Weighted cluster bounds for the ionic Hubbard model on the chain at n = 3/2

Spin-½ electrons move on an infinite one-dimensional lattice with sites A and B in each cell. Each cell's bonds, with the far end's cell offset in brackets, are A–B, B–A(1). Each site has two bonds.

  H = −Σ_bonds t T_ij + Σ_sites [U d_i + ε n_i],

with T_ij = Σ_σ (c†_iσ c_jσ + h.c.), n_i = n_i↑ + n_i↓ and d_i = n_i↑ n_i↓. Here t = 1 and U = 1; ε = 3 on A; ε = −3 on B. There are n = 3/2 electrons per site, or 3 per cell, and e is the ground-state energy per site. How well do clusters of 2 to 8 sites, and stars, bound e from below?

Bounds are rounded outwards (lower ones down, upper ones up), and levels are rounded down unless marked “about”. Unless stated otherwise, gaps and percentages come from the printed numbers.

Single bonds. Sharing each site's terms equally among its bonds writes H as a sum of two-site operators h.
  2 per cell (1 = A, 2 = B): h = −T_12 + 0.5(d_1 + d_2) + 1.5 n_1 − 1.5 n_2. Its covalent and two ionic singlets form [[0, −√2, −√2], [−√2, 3.5, 0], [−√2, 0, −2.5]]. With N = 0 to 4 electrons the lowest levels are 0, −0.5√13 ≥ −1.8028, −3.1915, 0.5 − 0.5√13 ≥ −1.3028 and 1.
A bond holds N = 3 on average, and that level lies on the levels' lower convex hull, so e ≥ −1.3028.

Stars. Give each site its own terms, with μ = 3.5, and half of each of its bonds. Its neighbours then enter through a single orbital 2, with hopping ½√(Σt²).
  A: Σt² = 2 × 1², so h = −√0.5 T_12 + d_1 − 0.5 n_1, with lowest levels 0, −1, −0.25 − 0.25√33 ≥ −1.6862, −1 and 0 for N = 0 to 4.
  B: Σt² = 2 × 1², so h = −√0.5 T_12 + d_1 − 6.5 n_1, with lowest levels 0, −3.25 − 0.25√177 ≥ −6.5761, −12.1787, −9.25 − 0.25√129 ≥ −12.0895 and −12 for N = 0 to 4.
So e ≥ [−1.6862 − 12.1787 + 3.5 × 3]/2 ≥ −1.6825.

Upper bounds come from trial states. Uncorrelated sites, filled at random so as to minimize just the on-site terms, have energy −1. A Hartree–Fock state in a doubled cell (local spins up to 0.42, hardly any net spin) gives e ≤ −1.18202. Matrix-product states of bond dimension 16, 40 and 100 give e ≤ −1.18973, −1.18999 and −1.19001. A gap is the distance from a lower bound to −1.19001, relative to the energy −1 + 1.19001 = 0.19001 gained over the uncorrelated sites.

Anderson's clusters. Averaging a ground state over the lattice's symmetries keeps its energy and gives equivalent terms equal means. So if a cluster operator h has the same total coefficient, for each type of term, as one cell of H − μ Σ n_i, then 2e − 3μ = ⟨h⟩, which is at least the lowest level λ of h over all sectors of particle number and Sᶻ. Each bound has its own best μ, and a cluster's means refer to a mixture of the lowest states of h with the right density. The table gives the lower bound on e when each total is shared equally, and when the shares are optimized. Sites are named by position, so B1 is site B of cell 1.
row | sites | bonds | largest sector | equal weights | optimized | gap | seconds
(a) | A0 B0 A1 | 2 | 9 | −1.23412 | −1.23412 | 23% | <0.1
(b) | A0 B0 A1 B1 | 3 | 36 | −1.27074 | −1.23400 | 23% | 0.1
(c) | A0 B0 A1 B1 A2 | 4 | 100 | −1.20785 | −1.20043 | 5.5% | 0.2
(d) | A0 B0 A1 B1 A2 B2 | 5 | 400 | −1.23065 | −1.19996 | 5.2% | 0.9
(e) | A0 B0 A1 B1 A2 B2 A3 | 6 | 1225 | −1.20563 | −1.19624 | 3.3% | 1
(f) | A0 B0 A1 B1 A2 B2 A3 B3 | 7 | 4900 | −1.22288 | −1.19623 | 3.3% | 34
With equal weights (b), (d) and (f) each lose to some smaller cluster. Optimized, (c) with 5 sites beats every equal-weight row.

Number the sites as listed, from 1. Row (b) has bonds 12 23 34. Its optimized weights, at μ = 3.96, round to
  h = −0.78 T_12 − T_23 − 0.22 T_34 − 0.07 d_1 + 1.07 d_3 + 1.01 d_2 − 0.01 d_4 − 0.09 n_1 − 0.87 n_3 − 6.45 n_2 − 0.51 n_4.
With 0, 1, 2, … electrons the lowest levels are about 0.00, −6.71, −12.51, −13.32, −13.98, −14.27, −14.348, −14.29, −13.84. The proved minimum gives e ≥ [−14.34800 + 3.96 × 3]/2 = −1.23400.

Row (c) has bonds 12 23 34 45. Its optimized weights, at μ = 3.969, round to
  h = −0.923(T_12 + T_45)/2 − 1.077(T_23 + T_34)/2 + 0.174(d_1 + d_5)/2 + 0.826 d_3 + (d_2 + d_4)/2 − 0.288(n_1 + n_5)/2 − 0.681 n_3 − 6.969(n_2 + n_4)/2.
The levels are about 0.00, −3.73, −7.35, −10.58, −13.66, −14.11, −14.25, −14.308, −14.308, −14.23, −13.88. The proved minimum gives e ≥ [−14.30788 + 3.969 × 3]/2 = −1.20044. A separate certificate, not shown, has less rounded coefficients, and its own minimum over all particle numbers gives −1.20043.

Row (d) has bonds 12 23 34 45 56. Its optimized weights, at μ = 3.92, round to
  h = −0.41 T_12 − 0.49 T_23 − 0.57 T_34 − 0.5 T_45 − 0.03 T_56 + 0.01 d_1 + 0.81 d_3 + 0.18 d_5 + 0.44 d_2 + 0.62 d_4 − 0.06 d_6 − 0.07 n_1 − 0.65 n_3 − 0.2 n_5 − 3.14 n_2 − 3.8 n_4 + 0.02 n_6.
The levels are about 0.00, −3.97, −7.46, −10.66, −13.53, −13.96, −14.119, −14.141, −14.156, −14.160, −14.151, −14.04, −13.68. The proved minimum gives e ≥ [−14.16045 + 3.92 × 3]/2 ≥ −1.20023. A separate certificate with less rounded coefficients gives −1.19996.

Row (e) has bonds 12 23 34 45 56 67. In its certificate, at μ = 3.97, h is the sum over rows of the coefficient times the average of the operators.
operators | equal share | mean at equal shares (uncertified) | optimized coefficient, rounded
T_ij, total −2:
  T_12, T_67 | 1/3 | 0.47 | −0.453
  T_23, T_56 | 1/3 | 0.50 | −0.547
  T_34, T_45 | 1/3 | 0.40 | −1
d_i on A, total 1:
  d_1, d_7 | 1/2 | 0.15 | 0.073
  d_3, d_5 | 1/2 | 0.12 | 0.927
d_i on B, total 1:
  d_2, d_6 | 2/3 | 0.92 | 0.502
  d_4 | 1/3 | 0.94 | 0.498
n_i on A, total −0.97:
  n_1, n_7 | 1/2 | 1.12 | −0.148
  n_3, n_5 | 1/2 | 1.03 | −0.822
n_i on B, total −6.97:
  n_2, n_6 | 2/3 | 1.92 | −3.486
  n_4 | 1/3 | 1.94 | −3.484
The levels are about 0.00, −3.64, −6.84, −8.66, −10.47, −12.08, −13.66, −13.99, −14.21, −14.261, −14.302, −14.302, −14.297, −14.13, −13.88. The proved minimum gives e ≥ [−14.30247 + 3.97 × 3]/2 ≥ −1.19624. Equal weights let ⟨T_23⟩ exceed ⟨T_34⟩ by 0.10, and the optimum brings both to about 0.43.

Reweighting (e) gains 0.00939, or 60% of its gap at equal weights. By the unrounded bounds of separate runs, reweighting only n_i gives 16% of that gain, only T_ij gives 13% and only d_i gives 6%. Reweighting all but n_i gives 20%, all but T_ij gives 46% and all but d_i gives 30%.

The gap 0.00623 of (e) splits among the terms of H by the difference of their uncertified means:
term | coefficient per site | mean in the bound | in the best trial state | part of the gap
T_ij | −1 | 0.43400 | 0.40907 | 0.02493
d_i on A | 0.5 | 0.13070 | 0.11427 | −0.00822
d_i on B | 0.5 | 0.93240 | 0.93645 | 0.00203
n_i on A | 1.5 | 1.06874 | 1.06457 | −0.00626
n_i on B | −1.5 | 1.93126 | 1.93543 | −0.00626
These approximate parts add up to 0.00622.

Result: −1.19623 ≤ e ≤ −1.19001, a gap of 3.3%. The lower bound comes from row (f), by a separate certificate that is not shown. The best mean-field energy found, −1.18202, is too high by 0.00799 to 0.01421.